Second-order bounds on the B–C spin correlation in quartet BC

BC has a bond of 1.48 Å, with z pointing from B to C. Ĥ is the Coulomb Hamiltonian of 7 electrons (4 more are frozen) in 8 orbitals: 3σ² 4σ² 5σ¹ 1π² of Hartree–Fock (ROHF) in cc-pVTZ, and the 3 virtual combinations closest to the STO-3G space. Its rounded integrals define a finite-basis problem, not the continuum one. Energies are in Eh, with totals counted from E(ROHF) = −62.321 Eh. The spin-averaged Fock levels are 3σ −0.876 (64% on C), 4σ −0.445 (59% on B), 5σ −0.214 (54% on C), 1π −0.193 (75% on C), 2π 0.252 (75% on B) and 6σ 0.742 (57% on B). Percentages are uncertified weights of orbitals on atoms and, below, of vectors in excitations i → a of the ROHF determinant (only the largest are listed).

ψ is the lowest of 352 ⁴A₂ states (in C₂v), and A is the B–C spin correlation, the scalar product of the valence spins on the two atoms. Operators are projected on these states. Atomic orbitals are the valence STO-3G functions, projected on the active orbitals and Löwdin-orthogonalized. Enclose ⟨A⟩ in ψ with a width quadratic in the error of the trial states φ: configuration interaction truncated by excitation rank. A sharp floor under the second level may be used. Bounds are rounded outwards. Widths are taken from the printed bounds; other table entries, intermediate steps and diagnostics use unrounded values.

As exceptions, shares of the width and ratios quoted in the text come from the printed numbers. The bound s on the sine of φ's angle to ψ is rounded up.

On the ⁴A₂ states, verified factorizations give A₋ = −1.5 ≤ A ≤ A₊ = 0.5. The second ⁴A₂ level (78% 4σ → 5σ), rounded down, is β = −0.001. A verified Cholesky factorization of Ĥ − β plus a rank-one term proves that only ψ lies below it (this step needs the whole matrix, and is not timed below). Let E and a be the means in φ, r = (Ĥ − E)φ, σ = ‖r‖ and f = (A − a)φ. By Temple and Eckart, the sine of φ's angle to ψ is at most s = σ/√(σ² + (β − E)²).

For x ⊥ φ, subtracting [Ĥ, |x⟩⟨φ| − |φ⟩⟨x|] from A leaves ⟨A⟩ unchanged since ψ is an eigenstate (the hypervirial theorem). In φ, the mean becomes a′ = a − 2⟨r, x⟩ and the spread ρ = ‖f − Kx‖, where K is Ĥ − E projected off φ. Splitting ψ along and across φ then puts ⟨A⟩ between a′ ∓ 2sρ + s²(A∓ − a′ ∓ 2σ‖x‖), and solving Kx ≈ f removes the term linear in s.

CISDTQ has E = −0.0848 and σ = 0.009184, so s = 0.009184/√(0.009184² + 0.0838²) ≈ 0.109. It has a = 0.0021, ‖f‖ = 0.6833 and ⟨r, f⟩ = 3.60×10⁻⁵. On f, K has mean 1.1742 and root mean square 1.3340, so the best multiple is x = (1.1742/1.3340²) f = 0.660 f, with ρ = 0.6833×√(1 − (1.1742/1.3340)²) ≈ 0.324. With x minimizing ρ among m vectors f, Kf, …:
m | ms | ρ | ‖x‖ | a′ | 2sρ | lower | upper
0 | – | 0.683 | 0 | 0.0021 | 0.149 | −0.17 | 0.16
1 | 2 | 0.324 | 0.451 | 0.0021 | 0.0707 | −0.09 | 0.08
2 | 7 | 0.190 | 0.681 | 0.0021 | 0.0413 | −0.06 | 0.05
4 | 12 | 0.0794 | 0.964 | 0.0021 | 0.0173 | −0.034 | 0.026
8 | 17 | 0.0361 | 1.11 | 0.0021 | 0.00786 | −0.024 | 0.017
16 | 24 | 0.000737 | 1.31 | 0.0021 | 0.000161 | −0.017 | 0.009

At m = 16 the bounds are 0.0021 − 0.000161 − 0.0119×(1.502 + 0.024) and 0.0021 + 0.000161 + 0.0119×(0.498 + 0.024). The two terms in ρ are then 1.2% of the width, against 90% at m = 0. The last x is 36% 4σ → 5σ, 20% 3σ → 5σ and 7.7% 1π → 2π, and its largest contributions to a′ − a are −1.3×10⁻⁵ (3σ 4σ² 5σ 1π → 2π³ 6σ²), −8.5×10⁻⁶ (3σ² 4σ 5σ 1π → 2π³ 6σ²) and −7.2×10⁻⁶ (3σ² 4σ² 1π → 2π³ 6σ²).

Diagonalization gives 0.002, from which these errors are counted. Trial states that give no bound, or are all but exact, are left out. Each row uses the first m within 15% of its best width (before clipping to A's range), and the last column divides its width by 0.0691, the distance from ROHF's 0.0712 to the uncertified true 0.0021 (A₋ or A₊ marks a bound no better than that):
φ | dimension | σ | s | error of a | of the last a′ | width at m = 0 | m used | lower | upper | relative width
CIS | 14 | 0.265 | 1.000 | 0.049 | 0.50 | 2.0 | 1 | A₋ | A₊ | 29
CISD | 83 | 0.101 | 0.792 | 0.0051 | 0.0010 | 2.0 | 4 | −1.2 | A₊ | 25
CISDT | 220 | 0.0585 | 0.580 | 0.0049 | −5.6×10⁻⁵ | 1.8 | 8 | −0.59 | 0.26 | 12
CISDTQ | 330 | 0.00918 | 0.109 | 2.3×10⁻⁵ | 3.3×10⁻⁷ | 0.33 | 16 | −0.017 | 0.009 | 0.38

From CISD to CISDTQ, s falls 7.3-fold, the plain width 6.1-fold and the corrected one 65-fold. The ROHF value, 0.0712, is first excluded by CISDTQ, and that proves that correlation in this space lowers ⟨A⟩ by 0.062 to 0.089. The sign of ⟨A⟩ is left open.

Changing B–C from 1.48 Å, with new orbitals, CISDTQ gives:
B–C | ROHF | range | s | m | ρ | a′ | lower | upper
1.30 Å | −0.016 | [−1.5, 0.5] | 0.099 | 16 | 0.00071 | −0.021 | −0.036 | −0.015
1.70 Å | −0.046 | [−1.5, 0.5] | 0.098 | 16 | 0.00081 | 0.005 | −0.010 | 0.011
2.00 Å | 0.052 | [−1.5, 0.5] | 0.092 | 16 | 0.00098 | 0.075 | 0.061 | 0.080
2.40 Å | 0.302 | [−1.5, 0.5] | 0.089 | 16 | 0.0022 | 0.210 | 0.196 | 0.214

So ⟨A⟩ has opposite signs at 1.30 Å and 2.00 Å.